The mixture A₁₀B₅ in a three-dimensional trap, with Gaussian forces

Ten bosons A of mass 6 and five bosons B of mass 1 move in ℝ³, each with p²/2m + ½mx² (ħ = ω = 1). A pair at distance r has V = −0.1 exp(−r²/2.25) for AA, V = 0.1 exp(−r²/2.25) for AB and V = 0.1 exp(−r²/2.25) for BB. E is the ground-state energy.

Bounds, including those on the pairs' levels, are rounded outwards (lower ones down, upper ones up). The gap and percentages come from the printed numbers.

The total mass is 60 + 5 = 65. Post's identity makes H − 3/2 a sum of pair terms ½wp² + ½kr² + V, with k = mm′/65 and w = (m + m′)²/(65mm′). Bazley's projection certifies their levels.
pair | number | k | w | √(wk) | first order | level ≥
AA | 45 | 36/65 | 4/65 | 0.1846 | 0.2769 − 0.0813 | 0.1952
AB | 50 | 6/65 | 49/390 | 0.10769 | 0.1615 + 0.0534 | 0.2123
BB | 10 | 1/65 | 4/65 | 0.03077 | 0.0462 + 0.0385 | 0.0756
So E ≥ 1.5 + 45 × 0.1952 + 50 × 0.2123 + 10 × 0.0756 = 21.6550.

The internal kinetic energy of A₁₀ and B₅ can be reshared, since any normalized mix of pᵢ − P/N, pⱼ − P′/N′ and two species' relative momentum is conjugate to r, with P and P′ their total momenta. A share s from N bosons of total mass M gives like pairs w = 4s/M, and n unlike pairs √w = Σ√(s(N − 1)²/Mn) + √((M + M′)²/65MM′n). A gives 0.95 (was 12/13) to AA and 0.05 (was 1/13) to AB; B gives 0.958 (was 12/13) to AB and 0.042 (was 1/13) to BB (0.24 s to optimize).
pair | w, rounded down | √(wk) | first order | level ≥
AA | 0.95 × 1/15 ≥ 0.063333 | 0.18729 | 0.2809 − 0.0811 | 0.1994
AB | [√(0.05 × 27/1000) + √(0.958 × 8/125) + √(13/3000)]² ≥ 0.12262 | 0.1064 | 0.1596 + 0.0538 | 0.2107
BB | 0.042 × 4/5 ≥ 0.033600 | 0.02274 | 0.0341 + 0.0469 | 0.0678
Now E ≥ 1.5 + 45 × 0.1994 + 50 × 0.2107 + 10 × 0.0678 = 21.6860.

From above take exp(−½Σar²), with a = 0.59 for AA, 0.078 for AB and 0.0072 for BB. A pair has ⟨r²⟩ = (3/2)R and ⟨exp(−r²/2.25)⟩ = (1 + R/2.25)^(−3/2), where R is its resistance in a network of conductances a. Modes within A have stiffness 10 × 0.59 + 5 × 0.078 = 6.29 and within B have stiffness 10 × 0.078 + 5 × 0.0072 = 0.816. Energies are rounded up.
pair | R | (3/4)a(1/m + 1/m′) | (3/4)kR | ⟨V⟩ | all such pairs
AA | 2/6.29 ≈ 0.317965 | 0.147500 | 0.132078 | −0.082014 | 8.890380
AB | (9/10)/6.29 + (4/5)/0.816 + 1/3.900 ≈ 1.37989 | 0.068250 | 0.095531 | 0.048802 | 10.629150
BB | 2/0.816 ≈ 2.451 | 0.010800 | 0.028281 | 0.033113 | 0.721940
With the centre of mass, E ≤ 21.7415.

So 21.6860 ≤ E ≤ 21.7415. The gap 0.0555 is 0.86% of the trial state's Σ|⟨V⟩| = 6.46, and resharing closed 36% of Post's. Gaussians of the unrounded widths overshoot the reshared levels by totals of 0.0023 for AA, 0.0140 for AB and 0.0387 for BB, leaving 0.0005 for the trial state's extra kinetic energy and rounding. Attraction wins, as E is below the free 22.5.

Changing only AB gives:
V for AB | A's share to AB | Post | reshared | upper
−0.1 exp(−r²/2.25) | 0.093 | 16.325 | 16.388 | 16.473
0.05 exp(−r²/2.25) | 0.059 | 20.420 | 20.443 | 20.499
0.2 exp(−r²/2.25) | 0.036 | 23.910 | 23.967 | 24.073